Two-electron density-matrix bounds for cyclic CH₆Si₂, (10e, 10o)

The model geometry is C2v, with these bond lengths in Å: each Si–C 1.92; Si1–Si2 2.28; C–H1, C–H2 1.08; Si1–H3, Si1–H4, Si2–H5, Si2–H6 1.46. Angles: H1–C–Si1 118°, H3–Si1–C 116°. Dihedrals: Si2–C–Si1–H3 −114°, H1–C–Si1–Si2 about −113°. H is the Coulomb Hamiltonian of 10 electrons in the 10 natural orbitals of a ¹A₁ CASSCF/cc-pVDZ solution, with 15 inner orbitals (7 a₁, 1 a₂, 2 b₁, 5 b₂) kept full. This finite model is defined by its integrals in double precision, and its lower bounds say nothing about the continuum.

Orbitals (C2v labels; main atomic weights):
1 (a₁): σ(Si–Si, Si–H); H3/H4/H5/H6 1s 51%, Si 3s 33%
2 (b₂): σ(Si–H); H3/H4/H5/H6 1s 50%, Si 3s 27%
3 (b₁): σ(Si–H); H3/H4/H5/H6 1s 55%, Si 3p 42%
4 (a₂): σ(Si–H); H3/H4/H5/H6 1s 60%, Si 3p 39%
5 (a₁): σ(Si1–Si2); Si 3p 81%, Si 3s 13%
6 (b₂): σ*(Si1–Si2); Si 3s 40%, Si 3p 37%
7 (a₁): σ*(Si–H); H3/H4/H5/H6 1s 44%, Si 3s 32%
8 (b₁): σ*(Si–H); Si 3p 50%, H3/H4/H5/H6 1s 42%
9 (b₂): σ*(Si1–Si2); Si 3p 54%, H3/H4/H5/H6 1s 30%
10 (a₂): σ*(Si–H); Si 3p 56%, H3/H4/H5/H6 1s 38%

The determinant Φ with occupations |2222200000⟩ lies at −619.1669 hartree. E is H's lowest singlet eigenvalue, in millihartree (mEh) from there, and −E will be called the correlation energy. How closely does each positivity condition bound E, and what does it forbid?

Energy bounds are rounded outwards (lower ones down, upper ones up). The gaps and percentages that follow come from the printed numbers, and are rounded down where marked ≥.

⟨H⟩ is linear in the one- and two-electron density matrices (the moments), so its minimum under conditions that every state obeys is a lower bound, here certified in interval arithmetic. The minimizing moments are called the optimum. With annihilators a, occupations n = a†a and their total N, ⟨B†B⟩ ≥ 0 for any linear combination B of monomials aa (D), a†a† (Q) or a†a (G). For aaa (T1) or a†aa (T2), the three-electron terms cancel in ⟨B†B + BB†⟩ ≥ 0. The moments are spin-invariant, and obey the sum rules ⟨X(N − 10)⟩ = ⟨XS_z⟩ = 0 for X = 1 or a†a. So the 10 electrons form 15 singlet and 30 triplet pairs, as do the 10 holes. The 719 distinct moments fill blocks of these sizes.
operators | A₁ | A₂ | B₁ | B₂
D, Q, spin 0 | 18 | 12 | 12 | 13
D, Q, spin 1 | 8 | 12 | 12 | 13
G, spin 0 | 26 | 24 | 24 | 26
G, spin 1 | 26 | 24 | 24 | 26
T1, spin 1/2 | 83 | 82 | 82 | 83
T1, spin 3/2 | 28 | 32 | 32 | 28
T2, spin 1/2 | 252 | 248 | 248 | 252
T2, spin 3/2 | 111 | 114 | 114 | 111

H couples Φ by V = 81 mEh to a function with occupations |2222020000⟩ that lies Δ = 737 above it, so those two alone reach about Δ/2 − √(V² + Δ²/4) = −8.8. Full CI (4,936 ¹A₁ functions) gives a state Ψ with the leading weights |2222200000⟩ 0.945, |2222020000⟩ 0.012, |2222010010⟩ 0.0032, |2211200101⟩ 0.0025, |2121201100⟩ 0.0020, |2211211000⟩ 0.0020 and occupations 1.984, 1.984, 1.978, 1.977, 1.964, 0.042, 0.022, 0.019, 0.017, 0.014. Ψ proves E ≤ −69.3827 and is numerically exact, so a lower bound's gap to that is its own slack. Among cheaper upper bounds, CISD (98 functions) gives −66.4, CISDT (522 functions) gives −66.7 and CISDTQ (1,694 functions) gives −69.333.

In the ladder, Pauli caps each spin orbital at one electron. An eigenvalue is the least value of a condition's mean square over B with coefficients of norm 1, and the last column has those below −10⁻⁵ of the next two conditions, at each optimum.
conditions | E ≥ | gap | gap over −E | seconds | eigenvalues
D | −5563 | 5493.6173 | 7918% | 0.1 | Q −3.8, G −19
D+Pauli | −4091 | 4021.6173 | 5796% | 0.2 | Q −1.0, G −7.1
DQ | −1215 | 1145.6173 | 1651% | 0.2 | G −4.0, T1 −0.50
DG | −82.26 | 12.8773 | 19% | 0.3 | Q −0.018, T1 −0.018
DQG | −79.81 | 10.4273 | 15% | 0.3 | T1 −0.0081, T2 −0.012
DQG+T1 | −71.62 | 2.2373 | 3.2% | 0.9 | T2 −0.0029
DQG+T2 | −69.4690 | 0.0863 | 0.12% | 6.5 | –
DQG+T1+T2 | −69.4690 | 0.0863 | 0.12% | 7.6 | –

D alone lets orbital 1 [σ(Si–Si, Si–H)] hold 4.77 electrons, and Pauli closes 27% of the D gap.

The D+Pauli optimum violates Q, for example on orbitals 1 [σ(Si–Si, Si–H)] and 4 [σ(Si–H)]. For B = a†₁↑a†₄↑, B†B = (1−n₁↑)(1−n₄↑) = 1 − n₁↑ − n₄↑ + n₁↑n₄↑ has the rounded mean 0.000 in Ψ, but −0.995 in that optimum. In all, Q closes 72% of the D+Pauli gap. Imposing this inequality alone gives E ≥ −4016, or 2.6% of the gain from Q. All of Q on these 2 orbitals gives E ≥ −3994, or 3.4% of that gain.

The DQ optimum violates G, for example on orbitals 3, 4 [σ(Si–H)] and 8, 10 [σ*(Si–H)]. Take B₁ = a†₈↑a₄↑ and B₂ = a†₃↑a₁₀↑.
rounded mean of | Ψ | DQ
B₁†B₁ = n₄↑(1−n₈↑) = n₄↑ − n₄↑n₈↑ | 0.982 | 0.048
B₂†B₂ = (1−n₃↑)n₁₀↑ = n₁₀↑ − n₃↑n₁₀↑ | 0.002 | 0.048
B₁†B₂ = a†₄↑a₈↑a†₃↑a₁₀↑ = −a†₃↑a†₄↑a₁₀↑a₈↑ | −0.002 | −1.548
In the last column the cross term's size exceeds the Cauchy–Schwarz limit √(0.048×0.048) = 0.048. For B = B₁ + B₂, ⟨B†B⟩ = 0.048 + 0.048 − 2×1.548 = −3.000, against 0.980 in Ψ. In all, G closes 99.1% of the DQ gap. Imposing this 2×2 block alone gives E ≥ −1213, or 0.2% of the gain from G. All of G on these 4 orbitals gives E ≥ −1209, or 0.5% of that gain.

The DG optimum violates Q, for example on orbitals 4 [σ(Si–H)], 5 [σ(Si1–Si2)] and 6 [σ*(Si1–Si2)]. Take B₁ = a†₆↑a†₆↓, B₂ = a†₅↑a†₅↓ and B₃ = a†₄↑a†₄↓.
rounded mean of | Ψ | DG
B₁†B₁ = (1−n₆↑)(1−n₆↓) = 1 − n₆↑ − n₆↓ + n₆↑n₆↓ | 0.972 | 0.971
B₂†B₂ = (1−n₅↑)(1−n₅↓) = 1 − n₅↑ − n₅↓ + n₅↑n₅↓ | 0.017 | 0.015
B₃†B₃ = (1−n₄↑)(1−n₄↓) = 1 − n₄↑ − n₄↓ + n₄↑n₄↓ | 0.004 | 0.009
B₁†B₂ = a₆↓a₆↑a†₅↑a†₅↓ = a†₅↑a†₅↓a₆↓a₆↑ | −0.111 | −0.117
B₁†B₃ = a₆↓a₆↑a†₄↑a†₄↓ = a†₄↑a†₄↓a₆↓a₆↑ | −0.019 | −0.022
B₂†B₃ = a₅↓a₅↑a†₄↑a†₄↓ = a†₄↑a†₄↓a₅↓a₅↑ | 0.002 | −0.007
For B = B₁ + 6B₂ + 4B₃, the last column gives ⟨B†B⟩ = 0.971 + 36×0.015 + 16×0.009 − 12×0.117 − 8×0.022 − 48×0.007 = −0.261, against 0.260 in Ψ. In all, Q closes 19% of the DG gap. Imposing this 3×3 block alone gives E ≥ −82.24, or 0.8% of the gain from Q. All of Q on these 3 orbitals gives E ≥ −82.24, or 0.8% of that gain.

The DQG optimum violates T1, for example on orbitals 1 [σ(Si–Si, Si–H)], 5 [σ(Si1–Si2)] and 6, 9 [σ*(Si1–Si2)]. Take B₁ = a₆↑a₅↑a₁↓ and B₂ = a₉↑a₅↑a₁↓ (braces are anticommutators).
rounded mean of | Ψ | DQG
{B₁†, B₁} = n₁↓n₅↑n₆↑ + (1−n₁↓)(1−n₅↑)(1−n₆↑) = 1 − n₁↓ − n₅↑ − n₆↑ + n₁↓n₅↑ + n₁↓n₆↑ + n₅↑n₆↑ | 0.0055 | 0.0044
{B₂†, B₂} = n₁↓n₅↑n₉↑ + (1−n₁↓)(1−n₅↑)(1−n₉↑) | 0.0048 | 0.0002
{B₁†, B₂} = [n₁↓n₅↑ − (1−n₁↓)(1−n₅↑)]a†₆↑a₉↑ = −(1 − n₁↓ − n₅↑)a†₆↑a₉↑ | −0.0044 | −0.0037
In the last column the cross term's size exceeds the Cauchy–Schwarz limit √(0.0044×0.0002) = 0.0009. For B = B₁ + B₂, ⟨B†B + BB†⟩ = 0.0044 + 0.0002 − 2×0.0037 = −0.0028, against 0.0015 in Ψ. In all, T1 closes 79% of the DQG gap. Imposing this 2×2 block alone gives E ≥ −79.77, or 0.5% of the gain from T1. All of T1 on these 4 orbitals gives E ≥ −79.66, or 1.8% of that gain.

The DQG optimum violates T2, for example on orbitals 3 [σ(Si–H)], 5 [σ(Si1–Si2)] and 6, 9 [σ*(Si1–Si2)]. Take B₁ = a†₃↑a₉↑a₅↑ and B₂ = a†₃↑a₆↑a₅↑.
rounded mean of | Ψ | DQG
{B₁†, B₁} = (1−n₃↑)n₅↑n₉↑ + n₃↑(1−n₅↑)(1−n₉↑) = n₃↑ − n₃↑n₅↑ − n₃↑n₉↑ + n₅↑n₉↑ | 0.0169 | 0.0143
{B₂†, B₂} = (1−n₃↑)n₅↑n₆↑ + n₃↑(1−n₅↑)(1−n₆↑) | 0.0050 | 0.0014
{B₁†, B₂} = [(1−n₃↑)n₅↑ − n₃↑(1−n₅↑)]a†₉↑a₆↑ = −(n₃↑ − n₅↑)a†₉↑a₆↑ | −0.0068 | −0.0062
In the last column the cross term's size exceeds the Cauchy–Schwarz limit √(0.0143×0.0014) = 0.0045. For B = B₁ + 2B₂, ⟨B†B + BB†⟩ = 0.0143 + 4×0.0014 − 4×0.0062 = −0.0049, against 0.0097 in Ψ. In all, T2 closes 99.2% of the DQG gap. Imposing this 2×2 block alone gains next to nothing. All of T2 on these 4 orbitals gives E ≥ −79.62, or 1.8% of the gain from T2.

The DQG+T1 optimum violates T2, for example on orbitals 6 [σ*(Si1–Si2)], 7, 8 [σ*(Si–H)], 9 [σ*(Si1–Si2)] and 10 [σ*(Si–H)]. Take B₁ = a†₉↓a₉↑a₈↑, B₂ = a†₆↓a₈↑a₆↑, B₃ = a†₇↓a₈↑a₇↑ and B₄ = a†₁₀↓a₁₀↑a₈↑.
rounded mean of | Ψ | DQG+T1
{B₁†, B₁} = n₈↑n₉↑(1−n₉↓) + (1−n₈↑)(1−n₉↑)n₉↓ = n₉↓ + n₈↑n₉↑ − n₈↑n₉↓ − n₉↑n₉↓ | 0.005352 | 0.004970
{B₂†, B₂} = n₆↑(1−n₆↓)n₈↑ + (1−n₆↑)n₆↓(1−n₈↑) | 0.005157 | 0.004467
{B₃†, B₃} = n₇↑(1−n₇↓)n₈↑ + (1−n₇↑)n₇↓(1−n₈↑) | 0.005256 | 0.003726
{B₄†, B₄} = n₈↑n₁₀↑(1−n₁₀↓) + (1−n₈↑)(1−n₁₀↑)n₁₀↓ | 0.003788 | 0.003385
{B₁†, B₂} = −[n₈↑ + (1−n₈↑)]a†₆↓a†₉↑a₉↓a₆↑ = −a†₆↓a†₉↑a₉↓a₆↑ | 0.002292 | 0.002411
{B₁†, B₃} = −[n₈↑ + (1−n₈↑)]a†₇↓a†₉↑a₉↓a₇↑ = −a†₇↓a†₉↑a₉↓a₇↑ | 0.002023 | 0.001796
{B₁†, B₄} = [n₈↑ + (1−n₈↑)]a†₉↑a†₁₀↓a₁₀↑a₉↓ = a†₉↑a†₁₀↓a₁₀↑a₉↓ | −0.000896 | −0.000735
{B₂†, B₃} = [n₈↑ + (1−n₈↑)]a†₆↑a†₇↓a₇↑a₆↓ = a†₆↑a†₇↓a₇↑a₆↓ | −0.001477 | −0.001023
{B₂†, B₄} = −[n₈↑ + (1−n₈↑)]a†₆↑a†₁₀↓a₁₀↑a₆↓ = −a†₆↑a†₁₀↓a₁₀↑a₆↓ | 0.001114 | 0.001193
{B₃†, B₄} = −[n₈↑ + (1−n₈↑)]a†₇↑a†₁₀↓a₁₀↑a₇↓ = −a†₇↑a†₁₀↓a₁₀↑a₇↓ | 0.001645 | 0.001119
For B = 7B₁ − 7B₂ − 7B₃ + 6B₄, the last column gives ⟨B†B + BB†⟩ = 49×0.004970 + 49×0.004467 + 49×0.003726 + 36×0.003385 − 98×0.002411 − 98×0.001796 − 84×0.000735 − 98×0.001023 − 84×0.001193 − 84×0.001119 = −0.001641, against 0.034217 in Ψ. In all, T2 closes 96% of the DQG+T1 gap. Imposing this 4×4 block alone gains next to nothing. All of T2 on these 5 orbitals gains next to nothing.

The optima's moments, here and above, are uncertified. In this selection, n with no arrow counts both spins, and S is an orbital's spin.
rounded mean of | Ψ | DQG+T1+T2 | DQG+T1 | DQG | DQ
n₁ | 1.984 | 1.984 | 1.984 | 1.981 | 1.000
n₂ | 1.984 | 1.984 | 1.983 | 1.980 | 1.000
n₃ | 1.978 | 1.978 | 1.977 | 1.976 | 1.000
n₄ | 1.977 | 1.977 | 1.976 | 1.975 | 1.000
n₅ | 1.964 | 1.964 | 1.962 | 1.958 | 1.000
n₆ | 0.042 | 0.042 | 0.045 | 0.045 | 1.000
n₇ | 0.022 | 0.022 | 0.022 | 0.023 | 1.000
n₈ | 0.019 | 0.019 | 0.021 | 0.024 | 1.000
n₉ | 0.017 | 0.017 | 0.017 | 0.021 | 1.000
n₁₀ | 0.014 | 0.014 | 0.013 | 0.016 | 1.000
a†₆↑a†₆↓a₅↓a₅↑ | −0.111 | −0.111 | −0.110 | −0.116 | −0.430
a†₈↑a†₈↓a₃↓a₃↑ | −0.031 | −0.031 | −0.036 | −0.055 | −1.216
a†₇↑a†₇↓a₄↓a₄↑ | −0.031 | −0.031 | −0.032 | −0.036 | 0.638
S₃·S₄ | −0.005 | −0.005 | −0.004 | −0.004 | 1.161

So −69.4690 ≤ E ≤ −69.3827. CISD provably holds at least 66.4/79.81 ≥ 83.1% of the correlation energy by DQG, and 66.4/69.4690 ≥ 95.5% by DQG+T1+T2.